Can He₂H₂⁵⁺ as a trapezoid hold together at any size?

Nuclei 1,2 (charge 1) are at height z = 0, 0.5a from the z axis, at azimuths 0° and 180°; nuclei 3,4 (charge 2) are at height z = a, a from the z axis, at azimuths 0° and 180°. They are held fixed. An electron in ℝ³, at distances r₁, …, r₄ from them, has H = −½Δ − 1/r₁ − 1/r₂ − 2/r₃ − 2/r₄ in atomic units. Does its ground energy E(a), plus the nuclear repulsion, ever fall below He⁺'s −2? If the charges are multiplied by t, below which t* does some size fall under the scaled atom's −2t²?

Bounds are rounded outwards (lower ones down, upper ones up), with coefficients of −1/a² rounded up and sizes after "up to" rounded down. The gap comes from the printed bounds.

The point group C₂v makes the sites within {1,2} and {3,4} equivalent. The repulsion is u/a with u = 1/1 + 4/1.12 + 4/1.80 + 4/2, which with exact distances is between 8.79 and 8.80. So He₂H₂⁵⁺ can be bound only where B = a(−2 − E) exceeds u.

Large a. For any vector field F, ‖∇ψ + Fψ‖² ≥ 0 shows that E is above the least value of W = potential + ½div F − ½F². Take F radial, of size Z(1 − r²/(0.5a)²), within 0.5a of each nucleus Z, and zero elsewhere. There the other charges Z′, at distances xa, attract by at most Φ/a + Gr/a², with Φ = Σ Z′/x and G = Σ Z′/(x(x − 0.5)). So W ≥ −Z²/2 − Φ/a − Gr/a² + (Z²r²/2 − 2Zr)/(0.5a)². Minimizing over r leaves −Z²/2 − Φ/a − (2 + 0.25G/Z)²/(0.5a²). Outside, W is harmonic, and it jumps up on leaving a sphere, so it is no lower. With exact distances and Φ and G rounded up, E is above the least of these:
site 1: Φ = 1/1 + 2/1.12 + 2/1.80 ≈ 3.9 and G = 1/(1×0.5) + 2/(1.12×0.618) + 2/(1.80×1.30) ≈ 5.75, giving −0.5 − 3.9/a − 23.7/a²;
site 3: Φ = 1/1.12 + 1/1.80 + 2/2 ≈ 2.45 and G = 1/(1.12×0.618) + 1/(1.80×1.30) + 2/(2×1.5) ≈ 2.54, giving −2 − 2.45/a − 10.8/a².

Small a. E rises with a (Lieb–Simon) from the united atom's −18, so B ≤ u up to a = 8.79/16 ≥ 0.54. Birman–Schwinger floors carry that on. They keep 3 shells of Sturmians a site, and overstate the attraction by giving all later shells the next one's strength, 1/4:
E(0.54) ≥ −7.36 covers a ≤ 8.79/5.36, so up to 1.6.
E(1.6) ≥ −4.57 covers a ≤ 8.79/2.57, so up to 3.4.
From 3.4 on, the large-a formula gives B ≤ 5.8 ≤ 8.79. So no size of this He₂H₂⁵⁺ is bound. With 1 and 2 shells the steps only get to 1.4 and 2.4. It takes 2 steps with 3 shells (30 ms) and 2 steps with 4 shells (40 ms).

Charges times t, at size a/t, have t² times the energy and t³ times the repulsion, so t* = sup B/u. (Below it the cluster beats one atom and bare nuclei, though it may still break up in other ways.) The floors below use 13 shells, or where starred Neumann bracketing with a sphere around each nucleus. Between rows E rises, and a²E lies above its chord, being a minimum of functions linear in a. That gives a ceiling on B throughout the stretch from the row before. The last column, from Gaussians, is uncertified.
a | E ≥ | B ≤ | B ≤, throughout | B ≈
0.25 | −10.97 | 2.25 | 2.75 | 2.24
0.5 | −7.618 | 2.81 | 2.81 | 2.81
0.75 | −5.916 | 2.94 | 2.95 | 2.93
1 | −4.898 | 2.90 | 2.96 | 2.89
1.25 | −4.238 | 2.80 | 2.90 | 2.79
1.5 | −3.796 | 2.70 | 2.80 | 2.67
2 | −3.295 | 2.59 | 2.72 | 2.53
2.5 | −3.044 | 2.61 | 2.66 | 2.48
3 | −2.896 | 2.69 | 2.71 | 2.46
4 | −2.739 | 2.96 | 3.01 | 2.45
5 | −2.668 | 3.34 | 3.35 | 2.45
6 | −2.597* | 3.59 | 3.60 | 2.45
7.5 | −2.449* | 3.37 | 3.66 | 2.45
10 | −2.315* | 3.15 | 3.62 | 2.45
Beyond 10, the large-a formula gives B ≤ 3.53. At a = 0.75 a Sturmian trial function has E ≤ −5.907, so B reaches 2.93. The ceiling 3.66 comes from 6 ≤ a ≤ 7.5, where B is really about 2.45, so most of the slack there is in the floors. So 2.93/8.8 ≤ t* ≤ 3.66/8.79, or t* is in [0.332, 0.417], a gap of 26% of the lower end.